Casimir bounds for Fe₉ as a 9-site fragment of the square lattice

All 9 sites are Fe³⁺ (s = 5/2). H = Σ J Sᵢ·Sⱼ over 10 bonds (model values, cm⁻¹):
J = 10 on 1–3, 2–3, 2–4, 3–5, 4–5, 4–8, 5–6, 5–9, 6–7, 8–9
Bound E₀, the lowest of its 1.0×10⁷ energies, by splitting H into solvable pieces.

Bounds are rounded outwards (lower ones down, upper ones up). Gaps, the slack and its shares come from the printed numbers.

If H is a sum of pieces, E₀ is at least the sum of their lowest eigenvalues. S(A) sums the spins on the sites A, so S(A)² = Σ s(s+1) + 2Σ Sᵢ·Sⱼ. Two such spins of sizes a and b, coupled to c (written a ⊗ b → c), have S(A)·S(B) = [c(c+1) − a(a+1) − b(b+1)]/2.

Minimizing each bond, E₀ ≥ −10×10×(5/2)×(5/2 + 1) = −875. That would need S₅·S(3,4,6,9) = −4×8.75 = −35, below its minimum −27.5.

A star is a site with some of its neighbours. A linear program shares the couplings among stars:
  10 S₃·S(1,2,5) ≥ −10×(5/2)×(15/2 + 1) = −212.5
  10 S₄·S(2,5,8) ≥ −10×(5/2)×(15/2 + 1) = −212.5
  10 S₆·S(5,7) ≥ −10×(5/2)×(5 + 1) = −150
  10 S₉·S(5,8) ≥ −10×(5/2)×(5 + 1) = −150
So E₀ ≥ −212.5 − 212.5 − 150 − 150 = −725. Bicliques such as S(2,5)·S(3,4) gain nothing.

Any state's mean energy bounds E₀ from above. A collinear state with 3, 4, 6, 9 down satisfies every bond and gives −10×62.5 = −625. In a coupled state Sᵢ acts as gᵢS(A) (projection theorem), with g = 1 at first. Joining A to B adds the energy K times the product S(A)·S(B), where K = Σ J gᵢgⱼ over the bonds between them:
  Align S(1,2,5) to 15/2: g = 1/3.
  Align S(4,9) to 5: g = 1/2.
  S(1,2,5) with S₃, 15/2 ⊗ 5/2 → 5: product (30 − 63.75 − 8.75)/2 = −21.25, K = 3×10×(1/3) = 10, energy −212.5; g scales by (63.75 − 21.25)/30 = 17/12 and −5/12.
  S(1,2,3,5) with S₈, 5 ⊗ 5/2 → 15/2: product (63.75 − 30 − 8.75)/2 = 12.5, K = 0, energy 0; g scales by (30 + 12.5)/63.75 = 2/3 and 1/3.
  S(1,2,3,5,8) with S(4,9), 15/2 ⊗ 5 → 5/2: product (8.75 − 63.75 − 30)/2 = −42.5, K = 3×10×(17/54)×(1/2) + 2×10×(1/3)×(1/2) = 145/18, energy −12325/36; g scales by (63.75 − 42.5)/8.75 = 17/7 and −10/7.
  S(1…5,8,9) with S₇, 5/2 ⊗ 5/2 → 5: product (30 − 8.75 − 8.75)/2 = 6.25, K = 0, energy 0; g scales by 1/2 and 1/2.
  S(1…5,7,8,9) with S₆, 5 ⊗ 5/2 → 5/2: product (8.75 − 30 − 8.75)/2 = −15, K = 10×(289/756) + 10×(1/2) = 3335/378, energy −16675/126.
So E₀ ≤ −212.5 − 12325/36 − 16675/126 = −57725/84, with S = 5/2.

method | certified E₀ | relative gap to −703.02
10 bonds | ≥ −875.00 | 24%
+ 23 stars | ≥ −725.00 | 3.1%
+ 2 bicliques | ≥ −725.00 | 3.1%
+ mixtures of S(A)², S(B)², S(A)·S(B) (0.7 s) | ≥ −725.00 | 3.1%
SDP, ⟨O†O⟩ ≥ 0 for O linear in the spins (36 moments, <0.1 s) | ≥ −875.01 | 24%
SDP, O quadratic (702 moments, 0.4 s) | ≥ −704.21 | 0.17%
collinear | ≤ −625.00 | 11%
coupled | ≤ −687.20 | 2.3%
matrix-product state (80 multiplets kept, S = 5/2, 2 s) | ≤ −703.02 | 0

Uncertified ⟨Sᵢ·Sⱼ⟩ in the matrix-product state (coupled state in brackets): −7.30 (−7.08) on 1–3, −7.02 (−7.08) on 2–3, −7.10 (−6.69) on 2–4, −6.49 (−7.08) on 3–5, −6.67 (−6.69) on 4–5, −7.02 (−7.08) on 4–8, −6.51 (−5.73) on 5–6, −6.86 (−6.69) on 5–9, −7.83 (−7.50) on 6–7, −7.50 (−7.08) on 8–9. The last split's slack, −703.02 + 725 = 21.98, divides among its pieces by how far their means in that state (from unrounded correlations) exceed their minima:
piece | mean | minimum | share
10 S₆·S(5,7) | −143.5 | −150 | 30%
10 S₉·S(5,8) | −143.5 | −150 | 30%
10 S₄·S(2,5,8) | −207.9 | −212.5 | 21%
10 S₃·S(1,2,5) | −208.14 | −212.5 | 20%
Rounding makes the shares total 101%.